A particle in a floor plan of twelve rectangles

· · A B ·
· · C D ·
· E F G H
I J K L ·

The columns are 2, 4, 4, 4 and 1 wide, and the rows, from the top, 1, 4, 2 and 1 high. Bound the lowest eigenvalue λ of the continuum −∇² in the lettered region, with ψ = 0 on its walls. Then bound the probabilities of some well-occupied rectangles.

Bounds, including those on probabilities, are rounded outwards (lower ones down, upper ones up). Gaps and the probabilities' ranges come from the printed bounds.

Enlarging the region lowers λ, so the enclosing 15×8 box gives λ ≥ π²(1/225 + 1/64) ≥ 0.1980. Rounding it into a disc of the same area 80 also lowers it (Faber–Krahn), so λ ≥ 2.4048²π/80 ≥ 0.2271. Along a wall-to-wall chord of length ℓ, the kinetic energy is at least π²/ℓ² per unit probability. Summed over the axis-parallel chords through a point, 1/ℓ² is 1/196 + 1/64 = 65/3136 in K and L; 1/169 + 1/64 = 233/10816 in F and G; 1/64 + 1/64 = 1/32 in A, B, C and D; 1/196 + 1/9 = 205/1764 in J; 1/169 + 1/9 = 178/1521 in E; 1/169 + 1/4 = 173/676 in H; and no less in I. So λ ≥ 65π²/3136 ≥ 0.2045.

The inscribed 8×8 rectangle ABCDFGKL gives λ ≤ π²/32 ≤ 0.3085. A better trial state mixes the normalized ground states of three rectangles, each extended by zero: u₁ on ABCDFGKL (8×8, level 0.3085), u₂ on EFGJKL (12×3, level 1.166) and u₃ on EFGH (13×2, level 2.526). Where they overlap, (∫uᵢuⱼ, ∫∇uᵢ·∇uⱼ) is (0.339, 0.0757) for u₁u₂; (0.378, 0.0806) for u₁u₃; (0.801, 0.927) for u₂u₃. These are rounded to the safe side, and ψ = 100u₁ + 3u₂ + u₃ has ∫ψ² ≥ 10293.806 and ∫|∇ψ|² ≤ 3165.122, so λ ≤ 0.3075.

Hersch's method gives each shared edge its own number p, and adds p∫ψ² over that edge to the energy on one side and −p∫ψ² on the other, which changes nothing in total. Each rectangle then separates into intervals with these Robin coefficients at their ends (∞ at walls), and λ is at least the lowest rectangle's level. The table gives each interval's two coefficients and its ground state, with rounded constants and coordinates measured within the rectangle, and adds up the exact levels, each rounded down.

rectangle | x ends: ground state | y ends: ground state | level ≥
A | (∞, −0.002): sin(0.391x) | (−0.952, ∞): sin(0.378(1−y)) | 0.1532 + 0.1426 = 0.2958
B | (0.002, ∞): sin(0.394(4−x)) | (−0.952, ∞): sin(0.378(1−y)) | 0.1552 + 0.1426 = 0.2978
C | (∞, 0.007): sin(0.397x) | (0.109, 0.952): sin(0.371(4−y) + 0.37) | 0.1576 + 0.1377 = 0.2953
D | (−0.007, ∞): sin(0.388(4−x)) | (0.131, 0.952): sin(0.381(4−y) + 0.38) | 0.1506 + 0.1447 = 0.2953
E | (∞, −0.962): sinh(0.961x) | (0.818, ∞): sin(1.10(2−y)) | −0.9238 + 1.2192 = 0.2954
F | (0.962, 0.007): sin(0.318x + 0.32) | (0.919, −0.109): sin(0.441y + 0.45) | 0.1013 + 0.1941 = 0.2954
G | (−0.007, 1.636): sin(0.337(4−x) + 0.20) | (0.959, −0.131): sin(0.427y + 0.42) | 0.1134 + 0.1824 = 0.2958
H | (−1.636, ∞): sinh(1.47(1−x)) | (∞, ∞): sin(πy/2) | −2.1683 + 2.4674 = 0.2991
I | (∞, −3.094): sinh(3.09x) | (∞, ∞): sin(πy) | −9.5727 + 9.8696 = 0.2969
J | (3.094, −0.495): sinh(0.480x + 0.16) | (∞, −0.818): sin(0.726y) | −0.2301 + 0.5265 = 0.2964
K | (0.495, −0.04): sin(0.239x + 0.45) | (∞, −0.919): sin(0.489y) | 0.0570 + 0.2390 = 0.2960
L | (0.04, ∞): sin(0.417(4−x)) | (∞, −0.959): sin(0.349y) | 0.1735 + 0.1219 = 0.2954

Hence λ ≥ 0.2953, set by C and D. Subdividing tightens this. Each row below uses the optimal p on its grid for the lower bound, and Rayleigh–Ritz with piecewise biquadratic functions for the upper one. Graded parts grow as 1:3:5:… from both ends.

parts per side | numbers p | functions | lower | upper | gap/upper | time
1 | 15 | 31 | 0.2955 | 0.3032 | 2.5% | 8 ms
2 equal | 78 | 157 | 0.2974 | 0.3013 | 1.3% | 20 ms
4 equal | 348 | 697 | 0.2989 | 0.3009 | 0.66% | 50 ms
8 equal | 1464 | 2929 | 0.29980 | 0.30067 | 0.29% | 0.2 s
8 graded | 1464 | 2929 | 0.30020 | 0.30059 | 0.13% | 0.2 s
16 graded | 6000 | 12001 | 0.30045 | 0.30057 | 0.040% | 1.1 s

The certificate's 0.2953 closes 93% of the gap between Faber–Krahn's 0.2271 and the upper bound 0.30057.

Add a potential ±v where the ground state has probability P. As a trial state it gives λ(±v) ≤ λ ± vP, so with λ ≤ 0.30057, Hersch's lower bounds on λ(+v) and λ(−v) confine P.

place | v | λ(+v) ≥ | λ(−v) ≥ | proved range of P | best trial state
C | 0.02 | 0.30735 | 0.29316 | 33.9% to 37.1% | 35.5%
D | 0.02 | 0.30725 | 0.29326 | 33.4% to 36.6% | 35.0%
F | 0.05 | 0.30693 | 0.29316 | 12.7% to 14.9% | 13.7%
G | 0.05 | 0.30661 | 0.29354 | 12.0% to 14.1% | 13.0%